Combining N-representability conditions on a budget: 6 electrons in 7 orbitals of vinyllithium with its C3–H6 bond stretched to 2.55 Å

Vinyllithium (C₂H₃Li, SMILES [Li]C=C, with its heavy atoms numbered from the left), with its C3–H6 bond stretched from 1.09 to 2.55 Å. Bond lengths in Å: Li–C2 1.88; C2–C3 1.33. We keep 6 electrons in 7 localized RHF/6-31G* orbitals, and freeze the other 12. Filled in the mean field: 1 = σ(C2–C3), 2 = σ(Li–C2), 3 = σ(C3–H6). Empty: 4 = p(Li), 5 = σ*(C2–C3–H6), 6 = σ*(Li–C2), 7 = σ*(C2–C3).

H = Σ h_pq E_pq + ½ Σ (pq|rs)(E_pq E_rs − δ_qr E_ps), where E_pq = a_p†a_q + b_p†b_q, and a and b annihilate up and down electrons. Our bounds are for this finite model, defined by these rounded integrals, with h_pq = h_qp, (pq|rs) = (qp|rs) = (rs|pq) and all others zero. Repulsion integrals under 15 were replaced by their mean field. All energies are in millihartree.
h11 = −2999, h22 = −2248, h33 = −1602, h44 = −984, h55 = −1788, h66 = −1162, h77 = −1715, h12 = −168, h13 = 65, h15 = 15, h17 = −48, h23 = 148, h25 = −36, h26 = 270, h27 = −98, h35 = −327, h36 = 31, h37 = 118, h56 = 17, h57 = 67, h67 = 56
(11|11) = 754, (11|22) = 429, (11|33) = 273, (11|44) = 193, (11|55) = 429, (11|66) = 259, (11|77) = 672, (22|22) = 550, (22|33) = 194, (22|44) = 215, (22|55) = 302, (22|66) = 309, (22|77) = 452, (33|33) = 406, (33|44) = 123, (33|55) = 373, (33|66) = 157, (33|77) = 266, (44|44) = 213, (44|55) = 155, (44|66) = 195, (44|77) = 193, (55|55) = 454, (55|66) = 203, (55|77) = 419, (66|66) = 232, (66|77) = 269, (77|77) = 658
(12|12) = 28, (15|15) = 27, (17|17) = 139, (25|25) = 56, (26|26) = 46, (27|27) = 29, (35|35) = 135, (46|46) = 27, (56|56) = 15, (57|57) = 31
(11|13) = −25, (11|15) = −28, (11|17) = −16, (11|23) = −42, (11|26) = −70, (11|27) = 44, (11|35) = 128, (11|37) = −38, (11|56) = −22, (11|57) = 23, (22|12) = 33, (22|13) = −22, (22|17) = 69, (22|25) = 100, (22|26) = −86, (22|35) = 68, (22|37) = −30, (22|56) = −50, (33|15) = 15, (33|17) = −37, (33|25) = −48, (33|26) = −21, (33|27) = 16, (33|35) = −49, (33|36) = −31, (33|56) = 32, (44|25) = 17, (44|35) = 28, (55|17) = −62, (55|23) = −28, (55|25) = −40, (55|26) = −41, (55|27) = 24, (55|35) = 53, (55|36) = −16, (66|17) = 30, (66|25) = 39, (66|26) = −22, (66|35) = 30, (66|56) = −20, (77|13) = −21, (77|15) = −20, (77|23) = −33, (77|25) = 20, (77|26) = −82, (77|27) = 27, (77|35) = 121, (77|37) = −38, (77|56) = −29, (77|57) = 19
(12|17) = 22, (12|25) = 16, (12|57) = 19, (13|15) = 16, (13|17) = −18, (15|57) = −21, (17|23) = 17, (17|25) = 53, (17|26) = −27, (17|35) = −32, (17|56) = −20, (23|35) = −32, (25|26) = −26, (25|56) = −23, (26|56) = 15, (35|36) = 25, (35|37) = −18, (35|56) = −22, (35|57) = 15

What is the best lower bound on the energy E of the lowest singlet that we can find, if the conditions that we add to P, Q and G may cost 2500 in all? The variational 2-RDM (two-electron reduced density matrix) lower bound, or bootstrap, is a semidefinite program. Its unknowns are the one- and two-body moments (expectation values), and it minimizes ⟨H⟩ under conditions that the true state meets. The moments that it finds, the minimizer, need not be those of any state. They can be taken real, and averaged over spin rotations and the changes of orbitals' signs that leave H unchanged. We start with the sum rules ⟨N⟩ = 6, ⟨E_pq N⟩ = 6⟨E_pq⟩ and ⟨S²⟩ = 0, and with ⟨O†O⟩ ≥ 0 for every O that removes two electrons (the P condition), adds two (Q) or moves one (G).

For orbital 1, say, α1 = a1†a1, β1 = b1†b1, α1′ = 1 − α1, n1 = E11, m1 = 2 − n1, and S1 is its spin. A configuration lists the number of electrons in each orbital. The upper bound comes from a trial state, here the lowest singlet eigenvector, at −8526.465. Its main configurations, with their weights rounded down, are 2220000 88.6%, 2200200 7.1%, 2200110 1.3%, 2210100 0.94%, 2200101 0.31%, 0220002 0.24%. Numbers are computed in floating point unless they are called proved. Proved bounds are rounded outwards. Unproved energies and gains can be off by 1 in their last digit, as we round them so that they add up. Working uses the printed numbers, an expectation value given without working uses the unrounded moments, and a 0 may be a small number rounded.

P, Q and G give −8531.774, which leaves a gap of 5.309. We show a few of the moments, rounded, in units of 10⁻⁴. We mostly pick ones that differ a lot from the trial state's, or that a test below depends on.
moment | meaning | trial state | minimizer
m1m3 | holes in σ(C2–C3) times holes in σ(C3–H6) | 25 | 167
m1n5 | holes in σ(C2–C3) times electrons in σ*(C2–C3–H6) | 63 | 158
m1n7 | holes in σ(C2–C3) times electrons in σ*(C2–C3) | 153 | 203
m2m3 | holes in σ(Li–C2) times holes in σ(C3–H6) | 34 | 299
n5n6 | electrons in σ*(C2–C3–H6) times electrons in σ*(Li–C2) | 174 | 443
E62² | a pair from σ(Li–C2) to σ*(Li–C2) | −923 | −1420
E63² | a pair from σ(C3–H6) to σ*(Li–C2) | −360 | −5
Against the trial state, the minimizer changes the terms of H that move no electrons by +8.77. Among the others, it saves most on moving a pair from σ(Li–C2) to σ*(Li–C2) (−2.28), then a pair from σ(Li–C2) to σ*(C2–C3–H6) (−2.03), then two electrons from σ(C2–C3) and σ(Li–C2) to σ*(C2–C3–H6) and σ*(C2–C3) (−1.58).
With K = n4 + n5 + n6 + n7 electrons excited, ⟨K(K − 1)⟩/⟨K⟩ would be 1 for double excitations alone. It is 0.99 in the trial state and 1.37 in the minimizer, whose excitations come in larger bunches.

Erdahl's T1 condition is ⟨O†O + OO†⟩ ≥ 0 for any sum O of products of three annihilators. The three-body terms cancel. T2 is like T1, but for products of a creator followed by two annihilators. The negative eigenvalues of the whole T1 matrix, over spin orbitals, add up to −1564 in those units, with most weight on products of the orbitals 157 (7%), 236 (6%), 335 (6%) and 127 (5%). Those of T2 add up to −7389, led by 5†26 (5%), 5†36 (4%), 2†35 (4%) and 3†25 (3%).

To find the numbered tests, we scan thousands of simple inequalities at the minimizer, and pick a few that it breaks, favouring short ones with a large estimated gain.

(1) This tests the amplitude for moving a pair from σ(C3–H6) to σ*(C2–C3–H6) with the T2 operators u = b5†a3a6, v = b6†a3a5 and w = b3†a5a6, writing (u,v) for ⟨u†v + vu†⟩.
(u,u) = ⟨α3β5′α6 + α3′β5α6′⟩ = ⟨α6 + α3′β5 − α3′α6 − β5α6⟩ = 180 + 862 − 164 − 150 = 728
(v,v) = ⟨α3α5β6′ + α3′α5′β6⟩ = ⟨α5 − α3′α5 + α3′β6 − α5β6⟩ = 926 − 903 + 146 − 150 = 19
(w,w) = ⟨β3′α5α6 + β3α5′α6′⟩ = ⟨1 − β3′ − α5 − α6 + β3′α5 + β3′α6 + α5α6⟩ = 10000 − 1006 − 926 − 180 + 862 + 146 + 71 = 8967
(u,v) = ⟨−a6†b6†b5a5⟩ = −40
(u,w) = ⟨−a5†b5†b3a3⟩ = 2557
(v,w) = ⟨a6†b6†b3a3⟩ = −3
For O = 7u + 6v − 2w, (O,O) = 49(728) + 36(19) + 4(8967) + 84(−40) − 28(2557) − 24(−3) = −2660, which is impossible. The trial state gives 1937.

(2) X = α5 + α7 − α1′ takes integer values, so X(X − 1) ≥ 0.
⟨½X(X − 1)⟩ = ⟨α1′ − α1′α5 − α1′α7 + α5α7⟩ = 69 − 36 − 62 + 19 = −10, which is impossible. The trial state gives 0.8.

(3) This tests the amplitude for moving an electron from σ*(C2–C3–H6) to σ*(Li–C2) with the T1 operators u = a1a5a7 and v = a1a6a7.
(u,u) = ⟨α1α5α7 + α1′α5′α7′⟩ = ⟨α1′ − α1′α5 − α1′α7 + α5α7⟩ = 69 − 36 − 62 + 19 = −10, which is already impossible
(v,v) = ⟨α1α6α7 + α1′α6′α7′⟩ = ⟨α1′ − α1′α6 − α1′α7 + α6α7⟩ = 69 − 25 − 62 + 26 = 8
(u,v) = ⟨−a6†a5α1′ + a6†a5α7⟩ = −6 + (−6) = −12
For O = 2u + v, (O,O) = 4(−10) + 8 + 4(−12) = −80, which is impossible. The trial state gives 6.6.

(4) This tests the amplitude for moving two electrons from σ(C3–H6) to σ*(C2–C3–H6) and σ*(C2–C3) with the T2 operators u = b3†a1a7, v = b1†a3a7 and w = b5†a1a3.
(u,u) = ⟨α1β3′α7 + α1′β3α7′⟩ = ⟨α1′ − α1′β3′ − α1′α7 + β3′α7⟩ = 69 − 43 − 62 + 40 = 4
(v,v) = ⟨β1′α3α7 + β1α3′α7′⟩ = ⟨α3′ − β1′α3′ + β1′α7 − α3′α7⟩ = 1006 − 43 + 40 − 40 = 963
(w,w) = ⟨α1α3β5′ + α1′α3′β5⟩ = ⟨1 − α1′ − α3′ − β5 + α1′α3′ + α1′β5 + α3′β5⟩ = 10000 − 69 − 1006 − 926 + 40 + 43 + 862 = 8944
(u,v) = ⟨−a3†b3†b1a1⟩ = −71
(u,w) = ⟨−a7†b5†b3a3⟩ = −390
(v,w) = ⟨a7†b5†b1a1⟩ = 28
For O = 20u + v + w, (O,O) = 400(4) + 963 + 8944 + 40(−71) + 40(−390) + 2(28) = −6877, which is impossible. The trial state gives 1765.

Braces limit O to some orbitals. Three sets in braces give the orbitals for each of O's three factors. Doublet or quartet limits O to that spin. We can ask that a few orbitals have a positive reduced density matrix, with only the electron numbers and spins that the other orbitals can complete. Its higher moments are new unknowns, shared with any other condition on those orbitals.
A condition's cost is its number of Lagrange multipliers: one for an equation or inequality, and r(r + 1)/2 for each spin block with r rows, which makes 3724 for P, Q and G. Its least eigenvalue is that of its matrix at the current minimizer, in the moments' units, with a row for each distinct product of operators. Its gain is the rise in the bound when we add it and solve again. A density matrix has a row for each allowed state. Higher moments are chosen to make the least eigenvalue as large as possible, even where kept conditions share them.
These are the candidates, each tried on its own. Some come from the tests. The others are of types drawn at random, with any orbitals picked from many choices for a large estimated gain, at this minimizer or at the one with another candidate added.
condition | cost | least eigenvalue | gain
(a) (3) with any coefficients | 3 | −16 | 0.145
(b) density matrix of {3,5,6} | 105 | −5.1 | 0.622
(c) (1) for every choice of orbitals | 210 | – | 0.172
(d) T2 on {2,5}†{2,3,7}{3,5,6} | 731 | −37 | 0.608
(e) T2 on {3,5,6}†{5,6}{3,5,6,7} | 786 | −53 | 0.552
(f) quartet T2 on {2,3,5,6}†{2,5,6,7}{3,5,6,7} | 820 | −68 | 1.401
(g) quartet T2 on {1,2,3,5,7} | 1275 | −34 | 1.562
(h) quartet T2 on {2,3,5,6,7} | 1275 | −70 | 1.656

Do the gains add? We try some pairs.
conditions | cost | sum of their gains | gain together
(a) and (c) | 213 | 0.317 | 0.255
(a) and (d) | 734 | 0.753 | 0.753
(b) and (c) | 315 | 0.794 | 0.622
(b) and (d) | 836 | 1.230 | 1.059
(b) and (f) | 925 | 2.023 | 1.431
(b) and (g) | 1380 | 2.184 | 1.938
(c) and (f) | 1030 | 1.573 | 1.401
(d) and (h) | 2006 | 2.264 | 1.775
(e) and (g) | 2061 | 2.114 | 1.927
(e) and (h) | 2061 | 2.208 | 1.661
(f) and (h) | 2095 | 3.057 | 1.656
(g) and (h) | 2550 | 3.218 | 2.997
Of these pairs, (f) and (h) overlap most, by 1.401. No pair gains much more than its parts.

These are all the combinations that fit the budget and leave no room for another candidate.
conditions | cost | sum of their gains | gain together
(a), (b), (c), (d) and (e) | 1835 | 2.099 | 1.205
(a), (b), (c), (d) and (f) | 1869 | 2.948 | 1.661
(a), (b), (c), (d) and (g) | 2324 | 3.109 | 2.423
(a), (b), (c), (d) and (h) | 2324 | 3.203 | 1.881
(a), (b), (c), (e) and (f) | 1924 | 2.892 | 1.516
(a), (b), (c), (e) and (g) | 2379 | 3.053 | 1.965
(a), (b), (c), (e) and (h) | 2379 | 3.147 | 1.774
(a), (b), (c), (f) and (g) | 2413 | 3.902 | 2.771
(a), (b), (c), (f) and (h) | 2413 | 3.996 | 1.774
(a), (b), (d), (e) and (f) | 2445 | 3.328 | 1.661
We keep (a), (b), (c), (f) and (g). Adding up the separate gains would have chosen (a), (b), (c), (f) and (h), and lost 0.997.

The gap is now 2.538. What is still wrong with the minimizer? The unit is now 10⁻⁵.
moment | meaning | trial state | minimizer
n4 | electrons in p(Li) | 1 | 622
m2n7 | holes in σ(Li–C2) times electrons in σ*(C2–C3) | 466 | 1070
n6n7 | electrons in σ*(Li–C2) times electrons in σ*(C2–C3) | 120 | 609
S3·S4 | spin correlation of σ(C3–H6) and p(Li) | 0 | −248
E71E52 | electrons from σ(C2–C3) to σ*(C2–C3) and from σ(Li–C2) to σ*(C2–C3–H6) | −9573 | −10495
Against the trial state, the minimizer changes the terms of H that move no electrons by +5.86. Among the others, it saves most on moving two electrons from σ(C2–C3) and σ(Li–C2) to σ*(C2–C3–H6) and σ*(C2–C3) (−0.98), then a pair from σ(Li–C2) to σ*(Li–C2) (−0.75), then an electron from σ(C2–C3) to σ(Li–C2) (−0.70).
⟨K(K − 1)⟩/⟨K⟩ is 1.19, against 0.99 in the trial state.

The negative eigenvalues of T1 add up to −5268, led by 127 (7%), 357 (6%), 355 (6%) and 256 (5%). Those of T2 add up to −27244, led by 2†35 (3%), 6†17 (3%), 1†35 (2%) and 5†14 (2%).

(5) This tests the amplitude for moving an electron from σ*(C2–C3–H6) to σ*(C2–C3) with the T1 operators u = a1a2a7, v = a1a2a5 and w = a2a5a7.
(u,u) = ⟨α1α2α7 + α1′α2′α7′⟩ = ⟨α7 + α1′α2′ − α1′α7 − α2′α7⟩ = 154
(v,v) = ⟨α1α2α5 + α1′α2′α5′⟩ = ⟨α5 + α1′α2′ − α1′α5 − α2′α5⟩ = 8488
(w,w) = ⟨α2α5α7 + α2′α5′α7′⟩ = ⟨α2′ − α2′α5 − α2′α7 + α5α7⟩ = 333
(u,v) = ⟨a7†a5 − a7†a5α1′ − a7†a5α2′⟩ = −1227
(u,w) = ⟨a5†a1α2′ − a5†a1α7⟩ = −118
(v,w) = ⟨−a7†a1α2′ + a7†a1α5⟩ = 288
For O = 7u + v + w, (O,O) = 49(154) + 8488 + 333 + 14(−1227) + 14(−118) + 2(288) = −1887, which is impossible. The trial state gives 310.

(6) This tests the amplitude for moving an electron from σ*(C2–C3–H6) to σ*(C2–C3) with the T2 operators u = b6†a1a7 and v = b6†a1a5.
(u,u) = ⟨α1β6′α7 + α1′β6α7′⟩ = ⟨α7 + α1′β6 − α1′α7 − β6α7⟩ = 789 + 64 − 564 − 162 = 127
(v,v) = ⟨α1α5β6′ + α1′α5′β6⟩ = ⟨α5 − α1′α5 + α1′β6 − α5β6⟩ = 9197 − 264 + 64 − 968 = 8029
(u,v) = ⟨a7†a5 − a7†a5α1′ − a7†a5β6⟩ = −1448 − (−93) − (−139) = −1216
For O = 7u + v, (O,O) = 49(127) + 8029 + 14(−1216) = −2772, which is impossible. The trial state gives 1473.

T2′ extends T2 by letting each of its two squares add its own single annihilators, on any of the same orbitals, to O.
Leaving out each addition in turn would lose 0.000, 0.015, 0.000, 0.833 and 1.255. So (1) for every choice of orbitals, for one, could now be dropped. For comparison, P, Q and G would leave 0.957 with all of T1 at a cost of 6958, or 0.083 with all of T2′ at a cost of 74781.

For the conditions that we kept, the Lagrange multipliers write H as a constant plus terms with nonnegative expectation values (a sum-of-squares certificate, too long to print). Rounding them and the trial state, checking in exact arithmetic and rounding the result outwards proves −8529.004 ≤ E ≤ −8526.465.
Evaluating the certificate in the trial state shows where the remaining gap is, rounded so as to add up: 0.327 in P, 0.157 in Q, 1.074 in G, 0.064 in the density matrix of {3,5,6}, 0.384 in quartet T2 on {2,3,5,6}†{2,5,6,7}{3,5,6,7} and 0.532 in quartet T2 on {1,2,3,5,7}. The other conditions have under 0.001 each.